Lower bounds from spin-reflection positivity for a 12-site piece of the square lattice in the Hubbard model

The sites, with one orbital each, lie on a square grid:

 1   2   3   4   5
         6   7   8
         9  10  11  12

The 15 nearest-neighbour bonds are 1–2–3–4–5, 6–7–8, 9–10–11–12, 3–6, 4–7, 5–8, 6–9, 7–10 and 8–11. The Hamiltonian is H = −Σ tᵢⱼhᵢⱼ + U Σ nᵢ↑nᵢ↓, where hᵢⱼ = Σσ (c†ᵢσ cⱼσ + h.c.) hops along a bond. The hopping tᵢⱼ is 0.5 on 8–11 and 10–11, and 1 on the other bonds, with U = 3.

E(M) is the lowest energy of this finite lattice model with 12 electrons and Sᶻ = M, that is, with total spin at least M. We certify these energies and the spin gap.

Bounds are rounded outwards (lower ones down, upper ones up), unless marked ≈. Differences and percentages come from the printed numbers, and errors marked < are rounded up.

Sites 1, 3, 5, 7, 9 and 11 form one sublattice, against six in the other, and we start from half the difference, M = 0. Exchange particles and holes for the down spins, with a sign on one sublattice. A state becomes a 924×924 matrix W, indexed by the occupations a of six up electrons and b of six down holes. H acts as L(W) = TW + WT + D∘W, where T is the spinless hopping, ∘ multiplies entries, and D(a, b) = 18 − 3a·b. The cross term is minus a Gram matrix.

Replacing a Hermitian W by |W| can't raise that term and changes no other, so some lowest state has W₀ ⪰ 0 (Lieb). If W ≻ 0 and L(W) ⪰ eW, then E(0) tr(W₀W) = tr(W₀L(W)) ≥ e tr(W₀W). This matrix form of Barta's bound needs only 924×924 factorizations for 853,776 amplitudes. The one-electron levels are ±2.756, ±1.576, ±1.414, ±1.068, ±0.528 and 0 (twice). W = 1 has L(W) = 2T, so the lowest six give e ≈ 2×(−7.342) = −14.684. The best determinant found gives −7.27430 and a converged Lanczos vector −8.35340. Errors below are measured from the latter, as shares of the correlation energy between the two, 1.07910.

The matrix exp(−βT) is a projected spin-density-wave state, and multiplying its entries by exp(−gD), a Gutzwiller factor, keeps it positive. With tr W² = 1 and δ = 10⁻⁷ added to the diagonal, the largest e and the Rayleigh quotient bracket E(0) (a dash is below −100):

β | g = 0 | g = 0.05 | g = 0.1 | g = 0.2 | g = 0.3
0.3 | [−10.4, −6.0] | [−10.8, −5.5] | [−11.2, −5.0] | [−11.9, −4.0] | [−12.5, −3.1]
0.5 | [−15.0, −7.2] | [−9.5, −7.0] | [−9.9, −6.7] | [−10.7, −5.7] | [−11.5, −4.6]
0.7 | [−54, −7.52] | [−14.7, −7.63] | [−9.11, −7.53] | [−10.0, −6.8] | [−10.9, −5.7]
1.5 | [–, −6.8] | [−50, −7.53] | [−21, −7.97] | [−10.0, −8.06] | [−10.1, −7.37]
3 | [–, −6.2] | [−66, −7.1] | [−33, −7.74] | [−18.2, −8.14] | [−14.8, −7.66]
10 | [–, −6.1] | [–, −7.0] | [−59, −7.63] | [−37, −8.07] | [−41, −7.64]

The best lower bound here, at β = 0.7 and g = 0.1, errs by 70%, and the best upper bound, at β = 3 and g = 0.2, by 20%. The latter state's own lower bound is worse than that of W = 1. Lanczos vectors grown from W = 1 needn't be positive, so δ is tuned for their lower bounds.

steps | least eigenvalue of W | δ | E(0) ≥ | error | E(0) ≤ | error
4 | −0.02 | 0.03 | −10.32 | 182% | −6.950 | 130%
8 | −0.008 | 0.1 | −9.97 | 150% | −8.098 | 24%
12 | −0.008 | 0.1 | −11.58 | 299% | −8.326 | 2.5%
16 | −8×10⁻⁴ | 0.01 | −10.89 | 235% | −8.3509 | 0.23%
24 | −5×10⁻⁶ | 3×10⁻⁴ | −8.63 | 26% | −8.35338 | 0.0019%
32 | 2×10⁻⁶ | 10⁻⁵ | −8.375 | 2.0% | −8.35340 | <0.0010%

After 83 Lanczos steps, W's eigenvalues begin 0.564, 0.564, 0.189, 0.189 and 0.178. With δ = 10⁻⁹ it proves −8.35341 ≤ E(0) ≤ −8.35340, in 6.7 s. Other sectors go the same way.

M | size of W | free electrons | E(M) ≥ | E(M) ≤ | E(M) − E(M − 1)
0 | 924 | −14.684 | −8.3535 | −8.3534 | –
1 | 792 | −14.684 | −8.1427 | −8.1426 | [0.2107, 0.2109]
2 | 495 | −13.628 | −7.5181 | −7.5180 | [0.6245, 0.6247]
3 | 220 | −11.492 | −6.4368 | −6.4367 | [1.0812, 1.0814]
4 | 66 | −8.664 | −4.9555 | −4.9554 | [1.4812, 1.4814]
5 | 12 | −5.512 | −3.2620 | −3.2619 | [1.6934, 1.6936]
6 | 1 | 0.000 | 0.0000 | 0.0000 | [3.2619, 3.2620]

So the ground state is a singlet, and the lowest state of higher spin is 0.2107 to 0.2109 above it, against 0.000 for free electrons.